Five spins coupled to three boson modes

X and Z are Pauli matrices, a string is a product of them, and a₁, a₂ and a₃ annihilate bosons. Enclose the lowest eigenvalue E₀ of
  (a) H = −Z₁Z₄ − Z₃Z₄ − 2X₁ − 2X₂ − 2X₃ − 4X₄ − 2X₅ + 4a₁†a₁ + (a₁ + a₁†)(2Z₁ + Z₂ + 2Z₃ + Z₅) + 4a₂†a₂ + (a₂ + a₂†)(2Z₁ + 2Z₃ + Z₄ + 2Z₅) + a₃†a₃ + (a₃ + a₃†)(2Z₃ − Z₄)
  (b) H = −2Z₁Z₄ − Z₃Z₄ − 4X₁ − X₂ − 3X₃ − 4X₄ − 4X₅ + a₁†a₁ + (a₁ + a₁†)(Z₁ + 2Z₂ + 2Z₃ + Z₅) + 2a₂†a₂ + (a₂ + a₂†)(−Z₁ − Z₃ − Z₄ + Z₅) + a₃†a₃ + (a₃ + a₃†)(Z₃ + 2Z₄)
  (c) H = −Z₁Z₄ − Z₃Z₄ − 3X₁ − 2X₂ − 3X₃ − 3X₄ − X₅ + 2a₁†a₁ + (a₁ + a₁†)(Z₁ + Z₂ + Z₃ + Z₅) + a₂†a₂ + (a₂ + a₂†)(−Z₁ + 2Z₃ + Z₄ + Z₅) + 2a₃†a₃ + (a₃ + a₃†)(Z₃ + 2Z₄)

Bounds are rounded outwards (lower ones down, upper ones up). Percentages come from the rounded numbers as printed.

(a) A mode of frequency ω that couples to a spin operator Q has ωa†a + (a + a†)Q = ω(a + Q/ω)†(a + Q/ω) − Q²/ω. The first term is nonnegative, and is dropped. Here Q²/ω is
  (2Z₁ + Z₂ + 2Z₃ + Z₅)²/4 = 5/2 + Z₁Z₂ + 2Z₁Z₃ + Z₁Z₅ + Z₂Z₃ + (1/2)Z₂Z₅ + Z₃Z₅, for a₁
  (2Z₁ + 2Z₃ + Z₄ + 2Z₅)²/4 = 13/4 + 2Z₁Z₃ + Z₁Z₄ + 2Z₁Z₅ + Z₃Z₄ + 2Z₃Z₅ + Z₄Z₅, for a₂
  (2Z₃ − Z₄)²/1 = 5 − 4Z₃Z₄, for a₃
so H ≥ −43/4 + K, with K = −2Z₁Z₄ + 2Z₃Z₄ − 2X₁ − 2X₂ − 2X₃ − 4X₄ − 2X₅ − Z₁Z₂ − 4Z₁Z₃ − 3Z₁Z₅ − Z₂Z₃ − (1/2)Z₂Z₅ − 3Z₃Z₅ − Z₄Z₅. On any set of mutually anticommuting strings P, Σ⟨P⟩² ≤ 1, because the operator Σ⟨P⟩P has the mean Σ⟨P⟩² and squares to that same number. These inequalities can be added with weights. The weighted sets
  2 × {X₂, Z₁Z₂}
  6 × {X₁, Z₁Z₃}
  1 × {X₃, Z₁Z₃}
  2 × {X₂, Z₂Z₃}
  4 × {Z₁Z₄, X₄}
  4 × {Z₃Z₄, X₄}
  5 × {X₅, Z₁Z₅}
  1 × {X₂, Z₂Z₅}
  5 × {X₃, Z₃Z₅}
  1 × {X₅, Z₃Z₅}
  2 × {X₄, Z₄Z₅}
add up to 4⟨Z₁Z₄⟩² + 4⟨Z₃Z₄⟩² + 6⟨X₁⟩² + 5⟨X₂⟩² + 6⟨X₃⟩² + 10⟨X₄⟩² + 6⟨X₅⟩² + 2⟨Z₁Z₂⟩² + 7⟨Z₁Z₃⟩² + 5⟨Z₁Z₅⟩² + 2⟨Z₂Z₃⟩² + ⟨Z₂Z₅⟩² + 6⟨Z₃Z₅⟩² + 2⟨Z₄Z₅⟩² ≤ 33. By Cauchy–Schwarz, with each squared coupling divided by its coefficient in that sum,
  ⟨K⟩² ≤ 33·(4/4 + 4/4 + 4/6 + 4/5 + 4/6 + 16/10 + 4/6 + 1/2 + 16/7 + 9/5 + 1/2 + (1/4)/1 + 9/6 + 1/2) = 63459/140,
so E₀ ≥ −32.0404.

For an upper bound, give the spins (⟨Z⟩, ⟨X⟩) = (−0.96, 0.28), (−0.8, 0.6), (−1, 0), (−0.28, 0.96), (−0.96, 0.28), so that ⟨Q⟩ is −5.68 for a₁, −6.12 for a₂ and −1.72 for a₃. A coherent state with a = −⟨Q⟩/ω adds −⟨Q⟩²/ω, and ⟨H⟩ = −(−0.96)·(−0.28) − (−1)·(−0.28) − 2·0.28 − 2·0.6 − 4·0.96 − 2·0.28 − 0.25·32.2624 − 0.25·37.4544 − 2.9584 = −27.0964.

Hence −32.0404 ≤ E₀ ≤ −27.0964, a gap of 18% of the trial energy's depth below the mean over all spin states with no bosons (at 0).

(b) Here Q²/ω is
  (Z₁ + 2Z₂ + 2Z₃ + Z₅)²/1 = 10 + 4Z₁Z₂ + 4Z₁Z₃ + 2Z₁Z₅ + 8Z₂Z₃ + 4Z₂Z₅ + 4Z₃Z₅, for a₁
  (−Z₁ − Z₃ − Z₄ + Z₅)²/2 = 2 + Z₁Z₃ + Z₁Z₄ − Z₁Z₅ + Z₃Z₄ − Z₃Z₅ − Z₄Z₅, for a₂
  (Z₃ + 2Z₄)²/1 = 5 + 4Z₃Z₄, for a₃
so H ≥ −17 + K, with K = −3Z₁Z₄ − 6Z₃Z₄ − 4X₁ − X₂ − 3X₃ − 4X₄ − 4X₅ − 4Z₁Z₂ − 5Z₁Z₃ − Z₁Z₅ − 8Z₂Z₃ − 4Z₂Z₅ − 3Z₃Z₅ + Z₄Z₅. The weighted sets
  4 × {X₁, Z₁Z₂}
  5 × {X₁, Z₁Z₃}
  2 × {X₂, Z₂Z₃}
  6 × {X₃, Z₂Z₃}
  3 × {Z₁Z₄, X₄}
  1 × {Z₃Z₄, X₃}
  6 × {Z₃Z₄, X₄}
  1 × {X₅, Z₁Z₅}
  4 × {X₅, Z₂Z₅}
  3 × {X₅, Z₃Z₅}
  1 × {X₅, Z₄Z₅}
add up to 3⟨Z₁Z₄⟩² + 7⟨Z₃Z₄⟩² + 9⟨X₁⟩² + 2⟨X₂⟩² + 7⟨X₃⟩² + 9⟨X₄⟩² + 9⟨X₅⟩² + 4⟨Z₁Z₂⟩² + 5⟨Z₁Z₃⟩² + ⟨Z₁Z₅⟩² + 8⟨Z₂Z₃⟩² + 4⟨Z₂Z₅⟩² + 3⟨Z₃Z₅⟩² + ⟨Z₄Z₅⟩² ≤ 36. By Cauchy–Schwarz,
  ⟨K⟩² ≤ 36·(9/3 + 36/7 + 16/9 + 1/2 + 9/7 + 16/9 + 16/9 + 16/4 + 25/5 + 1 + 64/8 + 16/4 + 9/3 + 1) = 10398/7,
so E₀ ≥ −55.5413.

For an upper bound, give the spins (⟨Z⟩, ⟨X⟩) = (−0.96, 0.28), (−1, 0), (−1, 0), (−0.96, 0.28), (−0.96, 0.28), so that ⟨Q⟩ is −5.92 for a₁, 1.96 for a₂ and −2.92 for a₃. Then ⟨H⟩ = −2·(−0.96)·(−0.96) − (−1)·(−0.96) − 4·0.28 − 4·0.28 − 4·0.28 − 35.0464 − 0.5·3.8416 − 8.5264 = −51.6568.

Hence −55.5413 ≤ E₀ ≤ −51.6568, a gap of 7.5% of the trial energy's depth below the mean over all spin states with no bosons (at 0).

(c) Here Q²/ω is
  (Z₁ + Z₂ + Z₃ + Z₅)²/2 = 2 + Z₁Z₂ + Z₁Z₃ + Z₁Z₅ + Z₂Z₃ + Z₂Z₅ + Z₃Z₅, for a₁
  (−Z₁ + 2Z₃ + Z₄ + Z₅)²/1 = 7 − 4Z₁Z₃ − 2Z₁Z₄ − 2Z₁Z₅ + 4Z₃Z₄ + 4Z₃Z₅ + 2Z₄Z₅, for a₂
  (Z₃ + 2Z₄)²/2 = 5/2 + 2Z₃Z₄, for a₃
so H ≥ −23/2 + K, with K = Z₁Z₄ − 7Z₃Z₄ − 3X₁ − 2X₂ − 3X₃ − 3X₄ − X₅ − Z₁Z₂ + 3Z₁Z₃ + Z₁Z₅ − Z₂Z₃ − Z₂Z₅ − 5Z₃Z₅ − 2Z₄Z₅. The weighted sets
  1 × {X₂, Z₁Z₂}
  3 × {X₁, Z₁Z₃}
  1 × {X₂, Z₂Z₃}
  1 × {Z₁Z₄, X₁}
  3 × {Z₃Z₄, X₃}
  4 × {Z₃Z₄, X₄}
  1 × {X₁, Z₁Z₅}
  1 × {X₂, Z₂Z₅}
  3 × {X₃, Z₃Z₅}
  2 × {X₅, Z₃Z₅}
  2 × {X₄, Z₄Z₅}
add up to ⟨Z₁Z₄⟩² + 7⟨Z₃Z₄⟩² + 5⟨X₁⟩² + 3⟨X₂⟩² + 6⟨X₃⟩² + 6⟨X₄⟩² + 2⟨X₅⟩² + ⟨Z₁Z₂⟩² + 3⟨Z₁Z₃⟩² + ⟨Z₁Z₅⟩² + ⟨Z₂Z₃⟩² + ⟨Z₂Z₅⟩² + 5⟨Z₃Z₅⟩² + 2⟨Z₄Z₅⟩² ≤ 22. By Cauchy–Schwarz,
  ⟨K⟩² ≤ 22·(1 + 49/7 + 9/5 + 4/3 + 9/6 + 9/6 + 1/2 + 1 + 9/3 + 1 + 1 + 1 + 25/5 + 4/2) = 9449/15,
so E₀ ≥ −36.5985.

For an upper bound, give the spins (⟨Z⟩, ⟨X⟩) = (0.96, 0.28), (−0.6, 0.8), (−1, 0), (−0.96, 0.28), (−1, 0), so that ⟨Q⟩ is −1.64 for a₁, −4.92 for a₂ and −2.92 for a₃. Then ⟨H⟩ = −0.96·(−0.96) − (−1)·(−0.96) − 3·0.28 − 2·0.8 − 3·0.28 − 0.5·2.6896 − 24.2064 − 0.5·8.5264 = −33.1328.

Hence −36.5985 ≤ E₀ ≤ −33.1328, a gap of 10% of the trial energy's depth below the mean over all spin states with no bosons (at 0).